Rotational levels of ⁸⁸Sr⁸⁰Se up to J = 80

For the ¹Σ⁺ state of ⁸⁸Sr⁸⁰Se, let ρ = r/(2.623 Å) > 0 be the scaled bond length and z = 1 − 1/ρ. At rotational quantum number J, in cm⁻¹,

H_J = 0.05853(−d²/dρ² + J(J + 1)/ρ²) + V, V = 272700z² − 368000z³ − 484000z⁴ + 832000z⁵ + 19000000z⁶.

The constant B = 0.05853 belongs to the reduced mass 41.86 u. V was fitted to CCSD(T)/def2-TZVPP energies from 2.35 to 2.94 Å (rms error 1 cm⁻¹ about its unrounded minimum) and made to keep a single well outside that range; the rounded numbers define H_J.

Bound the lowest eigenvalue E(J) for J ≤ 80, and the rotational constant B₀ = 0.05853⟨1/ρ²⟩ of the J = 0 state. All claims are about this model, not about experiment.

Bounds, including the coefficients of linear ones, the range of B₀'s percentage change and any figure marked "at least", are rounded outwards (lower ones down, upper ones up). Gaps and percentages come from the printed numbers.

By Sturm's theorem V ≥ 215550z² for all z < 1. The right side is Kratzer's potential, 215550/ρ² − 431100/ρ + 215550. Its 1/ρ² term joins the centrifugal one, leaving a Coulomb problem at any J. With g = 215550/0.05853 = 3682726.81 and n = ½ + √(g + (J + ½)²),

E(J) ≥ 215550·(1 − g/n²).

At J = 0, n = 1919.543266 and E ≥ 112.2; at J = 80, n = 1921.230865 and E ≥ 490.6. The curve 216000(z − 0.0004)² − 1, also under V and with its own g = 3690415.17, gives a lower bound β on the next level when n is raised by 1.

Trial functions ρ^p exp(−bρ) have rational moments. For J = 0 take p = 2155 and b = 2153, so that (4310 − k)⟨zᵏ⁺¹⟩ = (4 − 2k)⟨zᵏ⟩ + k⟨zᵏ⁻¹⟩ and ⟨z⟩ = 0.000928, ⟨z²⟩ = 0.000232503, ⟨z³⟩ = 4.309×10⁻⁷, ⟨z⁴⟩ = 1.62×10⁻⁷, ⟨z⁵⟩ = 2.50×10⁻¹⁰ and ⟨z⁶⟩ = 1.88×10⁻¹⁰. The kinetic energy is 0.05853·2153²/4309 = 62.9637 and ⟨V⟩ = 63.4036 − 0.1586 − 0.0783 + 0.0002 + 0.0036. The sum ε, rounded up below, is an upper bound, and with the variance σ² Temple's lower bound is ε − σ²/(β − ε).

J | Kratzer's bound | p | b | ε | σ² | β | Temple's bound
0 | 112.2 | 2155 | 2153 | 126.135 | 10.0 | 335.6 | 126.086
20 | 136.8 | 2152.2 | 2150 | 150.675 | 10.2 | 360.1 | 150.625
40 | 208.1 | 2152.8 | 2150 | 221.933 | 10.1 | 431.3 | 221.884
60 | 326.1 | 2153.7 | 2150 | 339.836 | 10.1 | 549 | 339.787
80 | 490.6 | 2151 | 2146 | 504.260 | 10.1 | 713 | 504.211

At J = 80 the gap between the bounds, relative to the rotational energy 378.1, is 3.6% with Kratzer's curve (300 ms) and 0.013% with Temple's (60 ms, given β). Mixing in the powers ρ^(p−2) to ρ^(p+2) gives [504.246378, 504.246393], or 4.0×10⁻⁶% (4 ms, given β, p and b), and with ρ^(p−4) to ρ^(p+4) the gap is 2.6×10⁻⁷% (6 ms). Those nine functions give 126.120920 ≤ E(0) ≤ 126.120921, 150.661135 ≤ E(20) ≤ 150.661136, 221.919406 ≤ E(40) ≤ 221.919407, 339.821922 ≤ E(60) ≤ 339.821923 and 504.246390 ≤ E(80) ≤ 504.246391.

H_J is linear in λ = J(J + 1), so E is a minimum of linear functions and concave in λ. It lies above the chord from λ = 0 to 6480, and below the line given by the J = 0 trial function, whose ⟨1/ρ²⟩ is 4306²/(4310·4309). For all 81 values of J at once,

126.12 + 0.0583526λ ≤ E(J) ≤ 126.135 + 0.058435λ.

At J = 40 (λ = 1640) this reads 221.818264 ≤ E ≤ 221.9684. The chord loses 0.10 there, against 14 for Kratzer's curve.

B₀ is the slope at λ = 0, so it lies between the slopes of the chords on either side. The operator is just as well defined for the unphysical λ = ±¼. Thirteen functions give E ≥ 126.10631163732 at λ = −¼, E ≤ 126.12092023205 at 0 and E ≥ 126.13552882518 at ¼, so 0.0584343725 ≤ B₀ ≤ 0.0584343790. Zero-point motion thus changes the rotational constant of ⁸⁸Sr⁸⁰Se by −0.1634% to −0.1633%. Dunham's first-order estimate, with ω = 2√(0.05853·272700) and a₁ = −368000/272700 − 2, is B + 3B²(1 + a₁)/ω = 0.0584344378, too high by at least 5.8×10⁻⁸.

Concavity also makes the rigid rotor E(0) + B₀λ an upper bound. Its certified excess, beside the usual centrifugal estimate (0.05853²/272700)λ², is:

J | excess | estimate
20 | [0.0022204, 0.0022252] | 0.00221600
40 | [0.033883, 0.033897] | 0.0337878
60 | [0.168800, 0.168827] | 0.168281
80 | [0.529262, 0.529307] | 0.52750

At J = 80 the estimate is too low by at least 0.0017.

Gaps and ratios use the printed bounds unless stated. Intermediate decimals and uncertified values are each rounded from full precision.